Bounds on ground-state correlations in the spinless t–V model on a chain with four-rings, pentagons and four sites per cell at n = 1/2

Spinless fermions move on an infinite one-dimensional lattice with sites A, B, C and D in each cell. Each cell's bonds, with the far end's cell offset in brackets, are of three types:
  α: A–B, A–D, B–C(1), D–C(1)
  β: A–C
  γ: C–A(1)
Coordination numbers are 4 for A and C, and 2 for B and D.

  H = Σ_bonds [−t T_ij + V q_i q_j],

with T_ij = c†_i c_j + h.c. and q_i = n_i − ½. Here t = 1 and V = 1. There are n = 1/2 fermions per site, or 2 per cell, and e is the ground-state energy per site. What can be proved about ⟨q(A0) q(C0)⟩ and ⟨q(A0)⟩ and about other local means, in any ground state averaged over the translations and point symmetries of H? Sites are named by position, so B1 is site B of cell 1.

Bounds and proved ranges are rounded outwards (lower ends down, upper ends up). Percentages and ratios come from the printed numbers.

The state's expectation values (moments) have the given density, and obey four more kinds of constraint. Minimizing and maximizing a mean over all symmetric moments that do so is a semidefinite program, whose dual certifies the range.

Positivity: ⟨O†O⟩ ≥ 0 for every O on one bond, and for all linear combinations of the following. Operators are taken from windows: those of radius 0 to 4, counted in bonds, around the sites A0 C0 hold 2, 8, 14, 18 and 24 sites. The largest supplies c_i. That of radius 2 supplies n_i; c†_i c_j; c_i c_j; q_i c_j. Here a pair i, j is a bond. Adjoints are included. Positivity is also imposed for all O on the sites A0 B0 C0 D0 A1 C1. These involve 442 moments and give e ≥ −0.8083.

Energy: a ground state lies below every trial state. Uncorrelated sites, filled at random, have energy 0. A Hartree–Fock state in a quadrupled cell (densities that differ by up to 0.64 on equivalent sites) gives e ≤ −0.7698. Matrix-product states of bond dimension 16 and 40 give e ≤ −0.7737 and −0.7741. So the moments' energy is held below −0.7741.

Stationarity: ⟨[H, O]⟩ = 0 for every number-conserving O. A search among O of low degree gave eleven independent equations with no new moments, raising the bound to −0.8073. An example follows.
O = c†_i c_j − h.c., with i = B1, j = A1, gives after merging equivalent terms
  −2⟨q(A1)⟩ + 2⟨q(B1)⟩ + ⟨T(B1,C1)⟩ + ⟨T(B1,D1)⟩ − ⟨T(A1,C2)⟩ + ⟨T(C0,B1)⟩ − ⟨q(C1) T(A1,B1)⟩ − ⟨q(B1) T(A1,D1)⟩ + ⟨q(A1) T(B1,C2)⟩ − ⟨q(C0) T(A1,B1)⟩ = 0.
From the best trial state's unrounded means these terms are about −0.00834, −0.00834, −0.01738, −0.00834, 0.01156, 0.02262, 0.00141, 0.00028, 0.00354 and 0.00300, with sum 0.00001. Without stationarity, the moments found at the lowest and highest ⟨q(A0) q(C0)⟩ make it 0.10 and −0.01.

Stability: the state is a ground state of H − μN for some chemical potential μ, so ⟨O†[H − μN, O]⟩ ≥ 0. This is imposed for linear combinations of one-site operators from the window of radius 2. Since μ is unknown, they have to conserve N. For Hermitian O it is the sum rule ⟨[O, [H, O]]⟩ ≥ 0:
  O = q(A1) gives 2⟨T(A1,B1)⟩ + ⟨T(A1,C1)⟩ + ⟨T(C0,A1)⟩ ≥ 0.

The table has the proved ranges as constraints are added, and then as some are weakened again.
constraints | ⟨q(A0) q(C0)⟩ | ⟨q(A0)⟩ | seconds
single bonds and energy | −0.250 to 0.250 | −0.423 to 0.423 | <0.1
positivity and energy | −0.145 to 0.038 | −0.126 to 0.160 | 1
+ stationarity | −0.138 to 0.034 | −0.105 to 0.134 | 1
+ stability | −0.138 to 0.034 | −0.105 to 0.134 | 1
no energy ceiling | −0.250 to 0.250 | −0.322 to 0.315 | 0.8
no energy ceiling and no stability | −0.250 to 0.250 | −0.322 to 0.316 | 0.7
For ⟨q(A0) q(C0)⟩, stationarity narrows the range by 6.0%. With no ceiling it is 2.9 times as wide. For ⟨q(A0)⟩, stationarity narrows the range by 16%. With no ceiling it is 2.7 times as wide.

With all constraints, the proved ranges are these, beside uncertified values.
mean | bonds apart | proved range | best trial state | mean field
⟨q(A0)⟩ | 0 | −0.105 to 0.134 | 0.004 | 0.003
⟨q(B0)⟩ | 0 | −0.134 to 0.105 | −0.004 | −0.003
⟨T(A0,B0)⟩ | 1 | 0.380 to 0.474 | 0.443 | 0.444
⟨T(A0,C0)⟩ | 1 | 0.117 to 0.523 | 0.308 | 0.303
⟨T(C0,A1)⟩ | 1 | 0.163 to 0.561 | 0.399 | 0.397
⟨T(A0,C1)⟩ | 2 | −0.234 to 0.174 | −0.012 | −0.010
⟨T(B0,D0)⟩ | 2 | −0.273 to 0.342 | −0.008 | −0.007
⟨T(A0,A1)⟩ | 2 | −0.233 to 0.100 | −0.059 | −0.056
⟨T(B0,C0)⟩ | 2 | −0.105 to 0.080 | −0.017 | −0.019
⟨q(A0) q(C0)⟩ | 1 | −0.138 to 0.034 | −0.047 | −0.036
⟨q(A0) q(B0)⟩ | 1 | −0.164 to −0.071 | −0.120 | −0.120
⟨q(C0) q(A1)⟩ | 1 | −0.169 to 0.039 | −0.093 | −0.087
⟨q(B0) q(C0)⟩ | 2 | −0.068 to 0.098 | 0.010 | 0.007
⟨q(A0) q(A1)⟩ | 2 | −0.096 to 0.092 | 0.001 | −0.002
⟨q(A0) q(C1)⟩ | 2 | −0.036 to 0.092 | 0.043 | 0.037
⟨q(B0) q(D0)⟩ | 2 | −0.060 to 0.151 | 0.066 | 0.071

The ranges exclude none of the mean-field values. The energy itself is known to 4.3% of the 0.7741 gained over the uncorrelated sites: −0.8073 ≤ e ≤ −0.7741.